The spectral gap from a supersymmetric partner

(a) On the line let W = −(1/4)e^(−2x) − 2e^(−x) + 6 and H₋ = −d²/dx² + W² − W′. Bound the gap Δ above its ground state.
(b) As in (a), with W = −(3/2)e^(−2x) − 2e^(−x) + 6.
(c) As in (a), with W = −3e^(−2x) − 2e^(−x) + 6.

Bounds are rounded outwards (lower ones down, upper ones up). Percentages come from the rounded numbers as printed.

(a) With Q = d/dx + W, H₋ = Q†Q annihilates the normalizable exp(−∫W). QQ† has the same spectrum without that zero, so Δ is the lowest level of H = QQ† = −d²/dx² + V, with V = W² + W′. Put y = e^(−x) > 0, so that y′ = −y and V = y⁴/16 + y³ + 3y²/2 − 22y + 36.

The Bakry–Émery bound Δ ≥ inf 2W′ says nothing, as 2W′ = y² + 4y gets down to 0.

For real w(x), integrating ‖ψ′ + wψ‖² by parts gives H = A†A + U, with A = d/dx + w and U = V + w′ − w². As A†A ≥ 0, Δ ≥ inf U, and a number lies under U if the difference can be written with no negative term.

With w = ay², U = (1/16 − a²)y⁴ + y³ + (3/2 − 2a)y² − 22y + 36, and inf U is largest near a = −0.225. For w = −y²/4,
  w′ = y²/2 and w² = y⁴/16
  U = y³ + 2y² − 22y + 36
  U − 47/6 = y³ + 2y² − 22y + 169/6 = y(y − 2)² + 6(y − 13/6)² ≥ 0
so Δ ≥ 47/6 > 7.83.

With w = by + a, U = y⁴/16 + y³ + (3/2 − b²)y² − (2ab + b + 22)y + 36 − a², and inf U is largest near a = 4.90 and b = −2.56. For w = 29/6 − 5y/2,
  w′ = 5y/2 and w² = 25y²/4 − 145y/6 + 841/36
  U = y⁴/16 + y³ − 19y²/4 + 14y/3 + 455/36
  U − 143/12 = y⁴/16 + y³ − 19y²/4 + 14y/3 + 13/18 = y(y − 25/12)²(y/16 + 121/96) + (59/256)(y − 7/4)² + 19y/6912 + 605/36864 ≥ 0
so Δ ≥ 143/12 > 11.91.

No orthogonality is needed for an upper bound on the partner. Take ψ = φ = y^(11/2) e^(−3y), so that ψ′/φ = 3y − 11/2. Averaging over the normalized φ², ⟨yⁿ⁺¹⟩/⟨yⁿ⟩ = (n + 11)/6, so ⟨y⟩ = 11/6, ⟨y²⟩ = 11/3, ⟨y³⟩ = 143/18 and ⟨y⁴⟩ = 1001/54. Then
  kinetic = ⟨9y² − 33y + 121/4⟩ = 33 − 121/2 + 121/4 = 11/4
  potential = ⟨y⁴/16 + y³ + 3y²/2 − 22y + 36⟩ = 1001/864 + 143/18 + 11/2 − 121/3 + 36 = 8873/864
and Δ ≤ 11/4 + 8873/864 = 11249/864 < 13.02.

So 11.91 ≤ Δ ≤ 13.02, a gap of 8.5% of Δ itself. Numerically (uncertified) Δ ≈ 12.998. On the same scale the lower bounds 7.83 and 11.91 miss it by 40% and 8.4%, and the upper by 0.17%.

(b) Put y = e^(−x) > 0, so that y′ = −y and V = 9y⁴/4 + 6y³ − 11y² − 22y + 36.

The Bakry–Émery bound Δ ≥ inf 2W′ says nothing, as 2W′ = 6y² + 4y gets down to 0.

With w = ay², U = (9/4 − a²)y⁴ + 6y³ − (2a + 11)y² − 22y + 36, and inf U is largest near a = −0.587. For w = −y²,
  w′ = 2y² and w² = y⁴
  U = 5y⁴/4 + 6y³ − 9y² − 22y + 36
  U − 35/4 = 5y⁴/4 + 6y³ − 9y² − 22y + 109/4 = (y − 4/3)²(5y²/4 + 28y/3 + 7/9) + (116/9)(y − 17/12)² ≥ 0
so Δ ≥ 35/4 = 8.75.

With w = by + a, U = 9y⁴/4 + 6y³ − (b² + 11)y² − (2ab + b + 22)y + 36 − a², and inf U is largest near a = 4.75 and b = −4.02. For w = 14/3 − 4y,
  w′ = 4y and w² = 16y² − 112y/3 + 196/9
  U = 9y⁴/4 + 6y³ − 27y² + 58y/3 + 128/9
  U − 66/5 = 9y⁴/4 + 6y³ − 27y² + 58y/3 + 46/45 = y(y − 4/3)²(9y/4 + 12) + (y − 1)² + 1/45 ≥ 0
so Δ ≥ 66/5 = 13.2.

Take ψ = φ = y⁷ e^(−6y), so that ψ′/φ = 6y − 7. Averaging over the normalized φ², ⟨yⁿ⁺¹⟩/⟨yⁿ⟩ = (n + 14)/12, so ⟨y⟩ = 7/6, ⟨y²⟩ = 35/24, ⟨y³⟩ = 35/18 and ⟨y⁴⟩ = 595/216. Then
  kinetic = ⟨36y² − 84y + 49⟩ = 105/2 − 98 + 49 = 7/2
  potential = ⟨9y⁴/4 + 6y³ − 11y² − 22y + 36⟩ = 595/96 + 35/3 − 385/24 − 77/3 + 36 = 389/32
and Δ ≤ 7/2 + 389/32 = 501/32 < 15.66.

So 13.20 ≤ Δ ≤ 15.66, a gap of 16% of Δ itself. Numerically (uncertified) Δ ≈ 15.585. On the same scale the lower bounds 8.75 and 13.20 miss it by 44% and 15%, and the upper by 0.48%.

(c) Put y = e^(−x) > 0, so that y′ = −y and V = 9y⁴ + 12y³ − 26y² − 22y + 36.

The Bakry–Émery bound Δ ≥ inf 2W′ says nothing, as 2W′ = 12y² + 4y gets down to 0.

With w = ay², U = (9 − a²)y⁴ + 12y³ − (2a + 26)y² − 22y + 36, and inf U is largest near a = −0.969. For w = −y²,
  w′ = 2y² and w² = y⁴
  U = 8y⁴ + 12y³ − 24y² − 22y + 36
  U − 79/8 = 8y⁴ + 12y³ − 24y² − 22y + 209/8 = (y − 1)²(8y² + 28y + 16) + 8(y − 9/8)² ≥ 0
so Δ ≥ 79/8 > 9.87.

With w = by² + a, U = (9 − b²)y⁴ + 12y³ − (2ab + 2b + 26)y² − 22y + 36 − a², and inf U is largest near a = 2.55 and b = −3.00. For w = 5/2 − 3y²,
  w′ = 6y² and w² = 9y⁴ − 15y² + 25/4
  U = 12y³ − 5y² − 22y + 119/4
  U − 29/2 = 12y³ − 5y² − 22y + 61/4 = (y − 1)²(12y + 3) + 16(y − 7/8)² ≥ 0
so Δ ≥ 29/2 = 14.5.

Take ψ = φ = y⁸ e^(−9y), so that ψ′/φ = 9y − 8. Averaging over the normalized φ², ⟨yⁿ⁺¹⟩/⟨yⁿ⟩ = (n + 16)/18, so ⟨y⟩ = 8/9, ⟨y²⟩ = 68/81, ⟨y³⟩ = 68/81 and ⟨y⁴⟩ = 646/729. Then
  kinetic = ⟨81y² − 144y + 64⟩ = 68 − 128 + 64 = 4
  potential = ⟨9y⁴ + 12y³ − 26y² − 22y + 36⟩ = 646/81 + 272/27 − 1768/81 − 176/9 + 36 = 38/3
and Δ ≤ 4 + 38/3 = 50/3 < 16.67.

So 14.50 ≤ Δ ≤ 16.67, a gap of 13% of Δ itself. Numerically (uncertified) Δ ≈ 16.546. On the same scale the lower bounds 9.87 and 14.50 miss it by 40% and 12%, and the upper by 0.75%.